Pairing of 12 active electrons in shells of a cubic grain: quasi-spin bounds

Above three frozen levels, the model keeps three levels at ε = 0, 1, 3 (in model units), with room for Ω = 3, 1, 6 time-reversed pairs. All 12 electrons are paired (seniority 0). With p_j pairs in level j, and S₊ = Σ S_j₊ creating a pair in any state,
H = 2 p₂ + 6 p₃ − G S₊S₋, G = 1.5.
Bound the lowest energy E in this sector.

Bounds are rounded outwards (lower ones down, upper ones up), and the terms that go into them to the safe side. Gaps come from the printed numbers, unless stated otherwise.

The levels are quasi-spins 3/2, 1/2, 3, with S_j₊S_j₋ = p_j(Ω_j − p_j + 1). The Fermi sea p = (3, 1, 2) gives E ≤ 14 − 1.5·(3·1 + 1·1 + 2·5) = −7. The total quasi-spin is ≤ 5, so its Casimir gives S₊S₋ ≤ 6·5 = 30 and E ≥ 14 − 1.5·30 = −31. The state φ that attains 30 fills each level to 3/5, and has energy (3/5)·38 − 45 ≤ −22.20.

Cauchy–Schwarz. Here the hole ordering S₊S₋ = S₋S₊ + 2 does better. With weights w = 0.3, 0.16, 0.54 of sum 1, S₋S₊ ≤ Σ S_j₋S_j₊/w_j, so H ≥ Σ f_j(p_j) − 3 with convex f_j:
f₁ = −(1.5/0.3)(p + 1)(3 − p), increments −5.00, 5.00, 15.00
f₂ = 2 p − (1.5/0.16)(p + 1)(1 − p), increments 11.38
f₃ = 6 p − (1.5/0.54)(p + 1)(6 − p), increments −5.11, 0.44, 6.00, 11.56, 17.11, 22.67
The 6 smallest increments end at 11.38 (next: 11.56) and give p = (2, 1, 3), so E ≥ −15 + 2 − 15.334 − 3 ≥ −31.34.

Schur complement. The state φ draws 6 of 10 places without replacement, so its energy variance is (6·4/9)·[220/10 − (38/10)²] ≤ 20.16. Orthogonal to φ the quasi-spin is ≤ 4, so S₊S₋ ≤ 5·4 and H ≥ 14 − 1.5·20 = −16. The lower root of (−22.2 − E)(−16 − E) = 20.16 gives E ≥ −24.56.

Barta. No off-diagonal element of H is positive, so E is at least the least local energy Hψ/ψ of any ψ > 0. With the amplitude Π x_j^p_j on each placement of the 6 pairs, Hψ/ψ = Σ 2ε_j p_j − G[6 + (Σ p_j/x_j)(Σ (Ω_j − p_j) x_j)]. For x = 1, 0.921, 0.692, the five lowest of the 8 fillings p and the highest are
(0, 0, 6): 36 − 1.5·(6 + 8.67053·3.921) ≥ −23.996
(3, 0, 3): 18 − 1.5·(6 + 7.3353·2.997) ≥ −23.976
(3, 1, 2): 14 − 1.5·(6 + 6.976·2.768) ≥ −23.965
(1, 0, 5): 30 − 1.5·(6 + 8.22544·3.613) ≥ −23.578
(2, 0, 4): 24 − 1.5·(6 + 7.7804·3.305) ≥ −23.572
(1, 1, 4): 26 − 1.5·(6 + 7.8662·3.384) ≥ −22.929
So E ≥ −23.996.

Two-level pieces. Write H as a sum of two pieces, each with one step of the spectrum and a share of G, so that E is at least the sum of their minima. With q pairs above level k, a piece is tridiagonal in q, for two quasi-spins that Perron–Frobenius makes maximal.
k | piece | quasi-spins | q | lowest ≥
1 | 2 q − 0.465 S₊S₋ | 3/2, 7/2 | 3 to 6 | −6.006
2 | 4 q − 1.035 S₊S₋ | 2, 3 | 2 to 6 | −17.617
Piece 1 has diagonal (−2.37, −1.3, 1.63, 6.42) and off-diagonal −0.465·(√48, √60, 6). Shifted by 6.006, its pivots are 3.64, 1.85, 0.629, 0.054 > 0.
Piece 2 has diagonal (−6.49, −6.63, −2.63, 5.51, 17.79) and off-diagonal −1.035·(√48, √72, √60, √24). Shifted by 17.617, its pivots are 11.1, 6.37, 2.87, 0.741, 0.73 > 0.
Summing both, E ≥ −23.623.

The projected BCS state (S₁₊ + 0.88 S₂₊ + 0.67 S₃₊)⁶|0⟩/6! has a squared norm of about 12.0, the t⁶ coefficient of (1 + t)³ (1 + 0.7744 t) (1 + 0.4489 t)⁶. It has ⟨p⟩ ≈ 2.18, 0.669, 3.15 and, from unrounded values, Σ 2ε_j⟨p_j⟩ ≤ 20.21348 and ⟨S₊S₋⟩ ≥ 29.145246, so E ≤ 20.21348 − 1.5·29.145246 ≤ −23.5043. Barta's least and greatest local energies Hψ/ψ for a converged ψ > 0 (8 components, 10 ms) give −23.5054 ≤ E ≤ −23.5053, with ⟨p⟩ ≈ 2.18, 0.669, 3.15. That upper bound is a gain of 16.5053 on the sea, of which this projected state misses 0.0061%.

The column G = 1.5 gives the gap from each lower bound above to −23.5053, as a share of that gain. The other two use their own gains, and retuned, unrounded bounds.
method | G = 0.375 | G = 1.5 | G = 6 | time
Casimir | 293% | 45% | 9.7% | <1 ms
Cauchy–Schwarz | 15% | 47% | 44% | 30 ms
Schur | 219% | 6.4% | 0.065% | <1 ms
Barta | 31% | 3.0% | 0.17% | 10 ms
two-level pieces | 15% | 0.71% | 0.036% | 8 ms